Weighted clusters for the spin-1/2 ring-exchange model on the octahedral lattice, K = 0.2

Spins 1/2 sit on the infinite octahedral lattice (corner-sharing octahedra, as the anions of a cubic perovskite). Its 3D cell has three sites (A1 to A3), and A2(−1,0,0) is A2 shifted by (−1,0,0) cells. Each cell's twelve bonds are equivalent, with J = 1: A1–A2, A1–A2(−1,0,0), A1–A2(0,0,1), A1–A2(−1,0,1), A1–A3, A1–A3(−1,0,0), A1–A3(0,1,0), A1–A3(−1,1,0), A2–A3, A2–A3(0,1,0), A2–A3(0,0,−1), A2–A3(0,1,−1).
H = Σ J Sᵢ·Sⱼ + K Σ R counts each bond once, with K = 0.2 and ħ = 1. Each cell has a term R on the rings A1–A2(−1,0,1)–A1(0,0,1)–A2(0,0,1), A1–A3(−1,1,0)–A1(0,1,0)–A3(0,1,0) and A2–A3(0,1,−1)–A2(0,1,0)–A3(0,1,0). It is the cyclic permutation of the four spins plus its inverse. Bound the ground-state energy per site, e.

Bounds are rounded outwards (lower ones down, upper ones up), and a tiny safety margin can shift even round values. Unless stated otherwise, gaps and percentages come from the printed numbers.

Let c be the mean of ⟨S·S⟩ over the bonds and r that of ⟨R⟩ over the rings. Then e = 4c + 0.2 r. One bond has S·S = −3/4, 1/4 at total spin 0, 1, with levels −0.75, 0.25. R lies between −2 and 2. Term by term, e ≥ −4 × 0.75 − 0.4 = −3.4000.

Any state bounds e from above. These repeat a unit along the given cell vectors, perhaps with commuting or disjoint gates on top, so that interval arithmetic can evaluate them on the infinite lattice.
optimized unit | repeated by | e ≤
24 unentangled spins | (2,0,0) (0,2,0) (0,0,2) | −0.525 + 10⁻⁶
one 16-site and one 8-site cluster | (2,0,0) (0,2,0) (0,0,2) | −0.6111
one 12-site cluster joined by three 4-site gates | (1,1,0) (1,0,−2) (1,−1,0) | −0.6501

For Anderson's cluster bound, spread one cell's total couplings, 12 for c and 0.6 for r, over the matching terms in a cluster, to make an operator W. Averaged over its symmetry copies, ⟨W⟩ = 3e in the ground state, so e ≥ λ/3 for its lowest eigenvalue λ. The weights can be tuned, and other terms added with weights that cancel over equivalent places, since neither changes that average. These are six of 39 clusters tried with tuned weights, each the best trade-off of bound and simplicity in its size range, except IV, picked as a weaker contrast:
I, a triangle with two of its 15 neighbours: A1, A2, A3, A1(0,−1,0), A3(−1,0,0)
II, a bond with six of its twelve neighbours: A1, A2, A3, A3(0,1,0), A1(1,0,0), A2(0,0,1), A1(0,0,−1), A2(−1,0,0)
III, a square with six of its 16 neighbours and one further site: A1, A2, A1(0,0,−1), A2(−1,0,0), A1(−1,0,0), A1(−1,0,−1), A2(−2,0,0), A3(−1,0,0), A3(−1,1,0), A3(−1,0,−1), A3(−1,1,−1)
IV, a square with eight of its 16 neighbours: A1, A2, A1(0,0,−1), A2(−1,0,0), A3, A3(−1,0,0), A3(0,1,0), A3(0,0,−1), A3(−1,1,0), A3(−1,0,−1), A3(0,1,−1), A3(−1,1,−1)
V, A1 with its eight neighbours and four further sites: A1, A2, A3, A2(−1,0,0), A2(0,0,1), A3(−1,0,0), A3(0,1,0), A2(−1,0,1), A3(−1,1,0), A1(0,1,0), A1(0,−1,0), A1(0,0,1), A1(0,0,−1)
VI, A1 with its eight neighbours and six further sites: A1, A2, A3, A2(−1,0,0), A2(0,0,1), A3(−1,0,0), A3(0,1,0), A2(−1,0,1), A3(−1,1,0), A1(1,0,0), A1(−1,0,0), A1(0,1,0), A1(0,−1,0), A1(0,0,1), A1(0,0,−1)

The table has certified lower bounds on e, with the number of free weights in brackets. The gap is from a row's best bound to the best trial state's energy, relative to 0.7001, that state's depth below the infinite-temperature energy 0.05.
cluster | sites | bonds | equal weights | tuned weights | added pair terms | added four-site terms | gap | seconds
I | 5 | 6 | −1.4956 | −1.4001 (3) | none free | −1.4001 (4) | 107% | <0.1
II | 8 | 15 | −1.2581 | −1.1288 (6) | −1.1137 (7) | −1.0909 (21) | 63% | 0.3
III | 11 | 20 | −1.3392 | −0.9902 (3) | −0.9591 (8) | −0.9189 (47) | 38% | 3
IV | 12 | 20 | −1.1397 | −1.1343 (1) | −1.1306 (2) | −1.0948 (5) | 64% | 0.8
V | 13 | 24 | −1.2700 | −0.9152 (2) | −0.9099 (4) | −0.8882 (14) | 34% | 3
VI | 15 | 32 | −1.0698 | −0.9024 (3) | −0.8972 (8) | not run | 35% | 6
On V, tuned weights close 57% of the gap from −1.2700, added pair terms 0.85% and added four-site terms 3.5%. The 11 sites of III beat the 12 of IV by 0.1759.

Number the sites of VI from 1 to 15. Each row's terms share its weight evenly.
for | terms | equal weight | mean in a ground state of that W | tuned weight
c | 1–2, 1–3, 1–4, 1–5, 1–6, 1–7, 1–8, 1–9 | 3 | −0.126 | 8.63
c | 2–3, 2–7, 3–5, 4–6, 4–9, 5–7, 6–8, 8–9 | 3 | −0.150 | 2.38
c | 2–10, 3–10, 4–11, 5–10, 6–11, 7–10, 8–11, 9–11 | 3 | −0.198 | 0.95
c | 2–15, 3–13, 4–15, 5–14, 6–13, 7–12, 8–14, 9–12 | 3 | −0.408 | 0.04
r | 1–8–14–5, 1–9–12–7, 13–6–1–3, 15–4–1–2 | 0.6 | −0.938 | 0.6
Equal weights let c be −0.408 on 2–15 but −0.126 on the equivalent 1–2. Tuning gives these two terms the weights 0.0050 and 1.1, and both means become −0.183 in a mixture of the tuned W's lowest states. For total Sᶻ = 1/2, 3/2, 5/2, 7/2, 9/2, W's lowest levels are −2.7073, −2.7073, −2.7066, −2.7038, −2.5814, and no other sector goes below the least of them. With these rounded weights, interval Cholesky factorization proves W ≥ −2.7074, so e ≥ −0.9025. The table's −0.9024 comes from a separate certificate, with the weights tuned to seven decimals.

That optimum still tells apart operators that the lattice makes equivalent. Added terms equalize the sets (a), (b) and (c) in turn, each the best of up to four tried, using three of the five further free weights.
set | added terms | mean just before its turn | weight
(a) | S·S on 1–12, 1–13, 1–14, 1–15 | 0.115 | −0.62
(a) | S·S on 2–4, 3–6, 5–8, 7–9 | 0.163 | 0.62
(b) | S·S on 2–6, 2–9, 3–4, 3–8, 4–7, 5–6, 5–9, 7–8 | −0.023 | 0.37
(b) | S·S on 2–12, 2–13, 3–14, 3–15, 4–12, 4–13, 5–12, 5–13, 6–14, 6–15, 7–14, 7–15, 8–12, 8–13, 9–14, 9–15 | −0.065 | −0.37
(c) | S·S on 1–10, 1–11 | 0.179 | −0.14
(c) | S·S on 2–5, 3–7, 4–8, 6–9 | 0.195 | 0.14
The five earlier weights are now 9.16, 2.09, 0.81, −0.06, 0.6. With this rounding, W ≥ −2.6927, so e ≥ −0.8976, a gain of 0.0049. With unrounded weights, the three steps bring 48%, 44% and 8% of the gain. The table's −0.8972 comes from a separate certificate, with all eight free weights tuned to seven decimals.

The best lower bound is the table's entry for V with added four-site terms, whose certificate isn't printed. So −0.8882 ≤ e ≤ −0.6501, which is 0.1251 to 0.3632 below the unentangled state's −0.525. Diagonalizing 18 sites with periods (1,1,−1) (1,0,2) (1,−1,−1) gives an uncertified −0.8013.
uncertified mean | optimum of cluster V | best trial state | difference × coefficient in e
c | −0.1817 | −0.1541 | 0.1104
r | −0.8061 | −0.1679 | 0.1276
The last column adds up to 0.2380, which differs from cluster V's gap of 0.2381 owing to rounding.

Retuning cluster V, without added terms, at other values of K gives these bounds, beside its uncertified means:
K | e ≥ | c | r
−0.4 | −1.1030 | −0.17 | 1.03
−0.2 | −0.9100 | −0.19 | 0.84
0 | −0.8001 | −0.20 | 0.02
0.4 | −1.1009 | −0.18 | −0.95
0.6 | −1.2933 | −0.18 | −0.97
1 | −1.6920 | −0.17 | −1.02
Used as a trial state at another K, the original ground state has energy e + (r)(K − 0.2), which can't be below that row's bound. Since e ≤ −0.6501, K = 1 gives r ≥ (−1.6920 + 0.6501)/0.8 ≥ −1.303 and K = −0.2 gives r ≤ (−0.9100 + 0.6501)/(−0.4) ≤ 0.650.